# Bounds from the two-particle reduced Hamiltonian: 8 electrons in 6 orbitals of Cu(NH)₂⁻ with its Cu–N4 bond stretched to 2.90 Å

Cu(NH)₂⁻, bent to 120°, with its Cu–N4 bond stretched from 1.63 to 2.90 Å. It lies in the xy plane. Bond lengths in Å: Cu–N2 1.63. We keep 8 electrons in 6 localized ROHF/def2-SVP orbitals of the triplet, and freeze the other 38. Filled in the mean field: 1 = σ(Cu–N2), 2 = d(Cu), 3 = pz(N2). Half filled: 4 = p(N2), 5 = pz(N4). Empty: 6 = σ*(Cu–N2).

H = Σ h_pq E_pq + ½ Σ (pq|rs) (E_pq E_rs − δ_qr E_ps), where E_pq = a†_p↑ a_q↑ + a†_p↓ a_q↓. It is defined by these rounded integrals, in units of 10 millihartree, with h_pq = h_qp and (pq|rs) = (qp|rs) = (rs|pq). Any others are zero.
h11 = −380, h22 = −309, h33 = −312, h44 = −316, h55 = −116, h66 = −202, h12 = −24, h14 = 3, h16 = 37, h24 = −2, h26 = −21, h35 = 2, h46 = 4
(11|11) = 69, (11|22) = 39, (11|33) = 58, (11|44) = 58, (11|55) = 14, (11|66) = 32, (22|22) = 93, (22|33) = 31, (22|44) = 33, (22|55) = 18, (22|66) = 40, (33|33) = 61, (33|44) = 55, (33|55) = 13, (33|66) = 28, (44|44) = 62, (44|55) = 13, (44|66) = 28, (55|55) = 64, (55|66) = 19, (66|66) = 30
(12|12) = 1, (13|13) = 10, (14|14) = 9, (16|16) = 5, (26|26) = 4, (34|34) = 3, (36|36) = 1, (46|46) = 1
(11|12) = 4, (11|16) = −12, (11|24) = 1, (11|26) = 1, (11|46) = −1, (22|12) = 3, (22|16) = 1, (22|24) = −1, (22|26) = 15, (33|12) = 2, (33|16) = −10, (33|24) = 1, (33|35) = −1, (33|46) = −1, (44|12) = 2, (44|14) = −1, (44|16) = −10, (44|24) = 1, (44|26) = 1, (44|46) = −1, (55|14) = −1, (55|16) = 1, (55|26) = 1, (55|46) = −1, (66|12) = 1, (66|16) = −1, (66|26) = 3
(12|16) = −1, (12|26) = 1, (13|36) = −2, (14|46) = −2

Proved bounds are rounded outwards, and the gaps between them come from the printed numbers. Means, estimates and other approximate numbers below are rounded one at a time, so a list of them can miss its exact total in the last digit, and one that shows as zero may just be small. The bounds and gains that are used to compare choices come from unrounded coefficients, so a proof with rounded ones can differ from them. Choices that are combined are tuned again together, so their gains do not simply add.

The aim is to bound the lowest energy E of 8 electrons from below, with a proof that diagonalizes only a two-particle matrix.

## A trial state

H is small enough to diagonalize numerically, so we use the ground state and its energy to choose a short trial state, allowing up to nine configurations and 36 determinants in all. For an upper bound, mix these configurations, where |222↑↑0⟩ means a†_1↑ a†_1↓ a†_2↑ a†_2↓ a†_3↑ a†_3↓ a†_4↑ a†_5↑ acting on the vacuum, and so on:
φ1 = |222↑↑0⟩
φ2 = |202↑↑2⟩
φ3 = |022↑↑2⟩
φ4 = |2↑22↑0⟩
φ5 = |↑22↑↑↓⟩ − 2|↑22↓↑↑⟩ + |↓22↑↑↑⟩
The determinant |222↑↑0⟩ has the energy −2·380 − 2·309 − 2·312 − 316 − 116 + 69 + 93 + 61 + 4·39 + 4·58 + 2·58 + 2·14 + 4·31 + 2·33 + 2·18 + 2·55 + 2·13 + 13 − 2·1 − 2·10 − 9 − 3 = −1338. By the Slater–Condon rules, the lower triangle of ⟨φi|H + 1338|φj⟩ is
φ1: 0
φ2: 4, 92
φ3: 5, 1, 171
φ4: −2, 0, 0, 32
φ5: −6, 0, 6, 0, 438
Take ψ = 50 φ1 − 2 φ2 − φ3 + 3 φ4 + φ5. Then ⟨ψ|H + 1338|ψ⟩ = −1243 and ⟨ψ|ψ⟩ = 2520, so E ≤ −1338 − 1243/2520 ≤ −1338.49.

## Putting every pair in the lowest pair state

Each of N particles belongs to N − 1 pairs, so H is the sum over all pairs of M/(N − 1), where M = h(1) + h(2) + (N − 1) v(1, 2) is Coleman's reduced Hamiltonian for two particles, and v is the repulsion. If M's lowest eigenvalue is m, then M − m is a sum of projectors on pair states, each of which contributes the square of an operator that removes a pair. There are N(N − 1)/2 pairs, so E ≥ N m/2.

Write s12 for the singlet pair state of orbitals 1 and 2, t12 for their triplets, and so on. The diagonal of M is 2 h_pp + (N − 1)(pp|pp) for s_pp, and h_pp + h_qq + (N − 1)((pp|qq) ± (pq|pq)) for s_pq and t_pq. All eigenvalues below include the off-diagonal elements too, and were bounded in exact arithmetic.

With N = 8 electrons, the diagonal is
s11 −277, s12 −409, s13 −216, s14 −227, s15 −398, s16 −323, s22 33, s23 −404, s24 −394, s25 −299, s26 −203, s33 −197, s34 −222, s35 −337, s36 −311, s44 −198, s45 −341, s46 −315, s55 216, s56 −185, s66 −194
t12 −423, t13 −356, t14 −353, t15 −398, t16 −393, t23 −404, t24 −394, t25 −299, t26 −259, t34 −264, t35 −337, t36 −325, t45 −341, t46 −329, t56 −185
Its lowest singlet and triplet eigenvalues are at least −426.34 and −433.96, so E ≥ −4·433.96 = −1735.84.

The same can be done with the 4 holes. The completely filled state has the energy −1043. Holes repel each other as electrons do, and their one-particle matrix is minus the Fock matrix of that state, h′_pq = −h_pq − Σ_r (2 (pq|rr) − (pr|rq)):
h′11 = −66, h′22 = −101, h′33 = −105, h′44 = −107, h′55 = −102, h′66 = −111, h′12 = 7, h′16 = 9, h′24 = −2, h′26 = −4, h′35 = −1, h′46 = 3

With N = 4 holes, the diagonal is
s11 75, s12 −47, s13 33, s14 28, s15 −126, s16 −66, s22 77, s23 −113, s24 −109, s25 −149, s26 −80, s33 −27, s34 −38, s35 −168, s36 −129, s44 −28, s45 −170, s46 −131, s55 −12, s56 −156, s66 −132
t12 −53, t13 −27, t14 −26, t15 −126, t16 −96, t23 −113, t24 −109, t25 −149, t26 −104, t34 −56, t35 −168, t36 −135, t45 −170, t46 −137, t56 −156
Its lowest singlet and triplet eigenvalues are at least −170.36 and −170.36, so E ≥ −1043 − 2·170.36 = −1383.72.

Holes do better, so go on with holes. The bound is still about 45.2 below the upper bound.

## Limits on how the pairs can be distributed

From now on let s12 and t12 also stand for the mean numbers of hole pairs in those states, and n1 for the mean number of holes in orbital 1. Counting pairs gives 3 n1 = 2 s11 + Σ_q (s1q + t1q), over q ≠ 1. The bound lets all 6 pairs sit in one state, which fermions can't do. None of these quantities can be negative:
- 3 − Σ s, summed over all singlet states, which is half the excess of the total spin squared over its least value.
- 1 − n_p + s_pp, 2 − n_p − n_q + 2 s_pq and 6 − 3 n_p − 3 n_q + 2 t_pq, from squaring the operators that add a pair of holes (the D condition).
- n_p − 2 s_pp, n_p + s_pq − t_pq and 3 n_p − 3 s_pq − t_pq, from squaring the operators that flip a spin in p, or move a particle from p to q without or with a spin matrix (the G condition).
Subtracting any positive multiples of them from H only lowers it, and changes only the diagonal of M and a constant. Subtracting x s_pq or x t_pq lowers that element by 3x, and subtracting x n_p lowers each element by x for each of its particles in p.

Optimizing all 103 quantities together shows that they could raise the bound to about −1350.51 (computed, not proved), and we look for a short proof that comes close to that. We add a few quantities at a time, and stop when the rest would close little of the gap to the upper bound.

## Round 1

The bound so far would be reached by about these numbers of pairs, after sharing out any under 0.1 among the rest:
t45 = 6
They imply n ≈ (0.00, 0.00, 0.00, 2.00, 2.00, 0.00), against (0.00, 0.01, 0.00, 1.00, 1.00, 1.99) in ψ. By itself a quantity can help only if it is negative for these numbers, and it can be used most heavily if it is nearly zero in ψ. Each table has a selection of the quantities not yet subtracted. Of those that are clearly negative, it has up to seven that are most negative compared with their effect on M, and any with Σ s. Of those that are clearly positive, it has the one that is smallest in ψ. The last column is what each quantity would add alone, with the best multiples (computed, not proved).

| quantity | for these numbers | in ψ | gain |
| --- | --- | --- | --- |
| 1 − n4 + s44 | −1.00 | 0.00 | 2.1 |
| 1 − n5 + s55 | −1.00 | 0.00 | 30.3 |
| 1 − n6 + s66 | 1.00 | 0.00 | 0.0 |
| 2 − n4 − n5 + 2 s45 | −2.00 | 0.01 | 0.0 |
| n4 + s45 − t45 | −4.00 | 0.00 | 0.0 |
| n5 + s45 − t45 | −4.00 | 0.01 | 0.0 |

Optimizing these together, and leaving out those that add little, leads us to subtract
30.3(1 − n5 + s55)

This leaves the constant 30.3 to pay, and the diagonal of M becomes
s11 75, s12 −47, s13 33, s14 28, s15 −95.7, s16 −66, s22 77, s23 −113, s24 −109, s25 −118.7, s26 −80, s33 −27, s34 −38, s35 −137.7, s36 −129, s44 −28, s45 −139.7, s46 −131, s55 −42.3, s56 −125.7, s66 −132
t12 −53, t13 −27, t14 −26, t15 −95.7, t16 −96, t23 −113, t24 −109, t25 −118.7, t26 −104, t34 −56, t35 −137.7, t36 −135, t45 −139.7, t46 −137, t56 −125.7
Its lowest singlet and triplet eigenvalues are at least −140.09 and −140.07, so E ≥ −1043 − 2·140.09 − 30.3 = −1353.48.

## Round 2

The bound so far would be reached by about these numbers of pairs, after sharing out any under 0.1 among the rest:
s46 = 1.42, s66 = 1.54, t45 = 3.04
They imply n ≈ (0.00, 0.00, 0.00, 1.49, 1.01, 1.50).

| quantity | for these numbers | in ψ | gain |
| --- | --- | --- | --- |
| 1 − n4 + s44 | −0.49 | 0.00 | 0.8 |
| 1 − n6 + s66 | 1.04 | 0.00 | 0.0 |
| n6 − 2 s66 | −1.58 | 0.00 | 0.5 |
| n4 + s45 − t45 | −1.55 | 0.00 | 0.0 |
| n5 + s45 − t45 | −2.03 | 0.01 | 0.0 |
| 6 − 3 n4 − 3 n6 + 2 t46 | −2.96 | 0.01 | 0.5 |
| 2 − n5 − n6 + 2 s56 | −0.51 | 0.00 | 0.6 |
| 6 − 3 n5 − 3 n6 + 2 t56 | −1.54 | 0.01 | 0.9 |

Optimizing these together with the ones subtracted earlier, and leaving out those that add little, leads us to subtract, in all,
2(1 − n4 + s44) + 30.9(1 − n5 + s55) + 1.4(2 − n5 − n6 + 2 s56) + 0.7(6 − 3 n5 − 3 n6 + 2 t56)

This leaves the constant 39.9 to pay, and the diagonal of M becomes
s11 75, s12 −47, s13 33, s14 30, s15 −91.6, s16 −62.5, s22 77, s23 −113, s24 −107, s25 −114.6, s26 −76.5, s33 −27, s34 −36, s35 −133.6, s36 −125.5, s44 −30, s45 −133.6, s46 −125.5, s55 −35.9, s56 −126.5, s66 −125
t12 −53, t13 −27, t14 −24, t15 −91.6, t16 −92.5, t23 −113, t24 −107, t25 −114.6, t26 −100.5, t34 −54, t35 −133.6, t36 −131.5, t45 −133.6, t46 −131.5, t56 −122.3
Its lowest singlet and triplet eigenvalues are at least −134.06 and −134.05, so E ≥ −1043 − 2·134.06 − 39.9 = −1351.02.

## Where the slack is

As we saw, all the quantities together give about −1350.51. They only change the diagonal of M. The full D, Q and G conditions, whose squares also mix different orbitals, would give about −1338.75 with the same limit on the spin (both computed, not proved).

The lower bound is at most 12.53 below the upper bound. Evaluating each nonnegative part in ψ shows where that slack lies.

| part | slack |
| --- | --- |
| 2(1 − n4 + s44) | 0.01 |
| 30.9(1 − n5 + s55) | 0.00 |
| 1.4(2 − n5 − n6 + 2 s56) | 0.00 |
| 0.7(6 − 3 n5 − 3 n6 + 2 t56) | 0.01 |
| the pairs above the lowest eigenvalue of M | 12.51 |

## Result

So −1351.02 ≤ E ≤ −1338.49 is proved for this Hamiltonian. The window is 12.53 wide (about 125 millihartree). Diagonalizing in floating point gives E ≈ −1338.66, which isn't part of the proof.